33 particles with the Coulomb repulsion 1/r in a periodic 2D cell

33 identical classical particles lie in a periodic cell of area 33, which is a 1 : 2 rectangle. They and their images interact by v(r) = 1/r, in a uniform neutralizing background. Enclose e₀, the least value of the energy per particle e.

Bounds, including those on the frustration, are rounded outwards (lower ones down, upper ones up) after allowing for numerical error, which can move even a round value. Gaps come from the printed bounds.

The edges are 4.062, 8.124, and the wave exp(2πik·x) with indices (n₁ n₂) has k² = q/66, where q = 4n₁² + n₂². Take Ewald's split v = s + w with s = erfc(√π r)/r, and let a hat denote the Fourier transform. Then e = b + ½ Σ s(r) + ½ Σ m ŵ(k). The first sum is over a particle's partners and images, averaged over particles, and the second over k ≠ 0, with m = |Σ exp(2πik·x)|²/1089. The constant is b = [−ŝ(0) − w(0)]/2 = −2. Both sums are nonnegative, so e₀ ≥ −2.0001.

A Bravais lattice fits if its reciprocal basis has integer indices with determinant ±33. The best found are:
basis | q | first three r (partners) | ½ Σ s | ½ Σ m ŵ | e, at most
(3 −6) (4 3) | 72, 73 | 1.044 (2), 1.052 (2), 1.135 (2) | 0.020363 | 0.020363 | −1.95927
(2 −7) (3 6) | 65, 72 | 0.992 (2), 1.044 (2), 1.237 (2) | 0.02302 | 0.02302 | −1.95396
(4 −1) (1 8) | 65, 68 | 0.992 (2), 1.015 (2), 1.331 (2) | 0.024493 | 0.024493 | −1.95101
(3 5) (3 −6) | 61, 72 | 0.961 (2), 1.044 (2), 1.354 (2) | 0.02571 | 0.02571 | −1.9485
None of 304 numerical descents beats the first.

Following Delsarte and Yudin, move a function g(x) = Σ g_k cos(2πk·x)/33 from the first sum to the second. Both stay nonnegative if g lies below s summed over images and g_k ≥ −ŵ(k), and the bound rises by [g₀ − g(0)]/2. Linear programs find g, and Taylor bounds on boxes prove the inequality. Gaps are relative to the 0.0407 between b and the upper bound. Unused waves have g_k = 0, so their ½ Σ m ŵ is dropped, which is listed for the best trial on the same scale. The relaxed (dual) optimum can give an unused wave an impossible m ≤ −0.002, and the first with k² < 5.5 is named.
q up to | waves | lower bound | gap | dropped | violated | seconds
20 | 36 | −1.9960 | 90% | 50% | m(0 5) = −0.13 | 0.1
41 | 70 | −1.9844 | 62% | 50% | m(3 3) = −0.51 | 0.2
73 | 120 | −1.9761 | 41% | 9.6% | m(2 9) = −0.0049 | 0.4
145 | 228 | −1.96022 | 2.3% | under 0.1% | m(1 12) = −0.23 | 0.5
221 | 350 | −1.95950 | 0.57% | under 0.1% | m(0 15) = −0.088 | 1.2
328 | 522 | −1.95948 | 0.52% | under 0.1% | m(9 3) = −0.12 | 2.4
So −1.95948 ≤ e₀ ≤ −1.95927.

Some waves of the best certificate, with m averaged over those related by symmetry (uncertified; 0 means zero within the solvers' tolerance):
indices | number | q | k | ŵ | ŵ + g_k | m, relaxed | m, trial
(0 1) | 2 | 1 | 0.123 | 6.16 | 6.19 | 0 | 0
(0 2) | 2 | 4 | 0.246 | 2.18 | 2.21 | 0 | 0
(1 0) | 2 | 4 | 0.246 | 2.18 | 2.21 | 0 | 0
(2 6) | 4 | 52 | 0.888 | 0.0294 | 0.0101 | 0 | 0
(1 7) | 4 | 53 | 0.896 | 0.0276 | 0.00939 | 0 | 0
(3 5) | 4 | 61 | 0.961 | 0.0166 | 0.0020 | 0 | 0
(0 8) | 2 | 64 | 0.985 | 0.0138 | 0 | 0.061 | 0
(4 0) | 2 | 64 | 0.985 | 0.0138 | 0 | 0.0059 | 0
(2 7) | 4 | 65 | 0.992 | 0.0130 | 0.00065 | 0 | 0
(4 1) | 4 | 65 | 0.992 | 0.0130 | 0 | 0.0080 | 0
(1 8) | 4 | 68 | 1.015 | 0.0108 | 0 | 0.046 | 0
(4 2) | 4 | 68 | 1.015 | 0.0108 | 0 | 0.081 | 0
(3 6) | 4 | 72 | 1.044 | 0.00847 | 0 | 0.33 | 0.50
(4 3) | 4 | 73 | 1.052 | 0.00797 | 0 | 0.24 | 0.50
(2 8) | 4 | 80 | 1.101 | 0.00525 | 0 | 0.085 | 0
(4 4) | 4 | 80 | 1.101 | 0.00525 | 0 | 0.25 | 0
(0 9) | 2 | 81 | 1.108 | 0.00495 | 0 | 0.27 | 0
(1 9) | 4 | 85 | 1.135 | 0.00392 | 0 | 0.24 | 0.50
(3 7) | 4 | 85 | 1.135 | 0.00392 | 5.1×10⁻⁵ | 0 | 0
(4 5) | 4 | 89 | 1.161 | 0.00310 | 0 | 0.075 | 0
Over all waves, and from unrounded values, the trial's ½ Σ (ŵ + g_k) m is under 1% of the gap, and its pairs' s − g is the rest.

The infinite triangular crystal has e = −1.96052. This cell provably frustrates it, by between 0.0010 and 0.0013 per particle.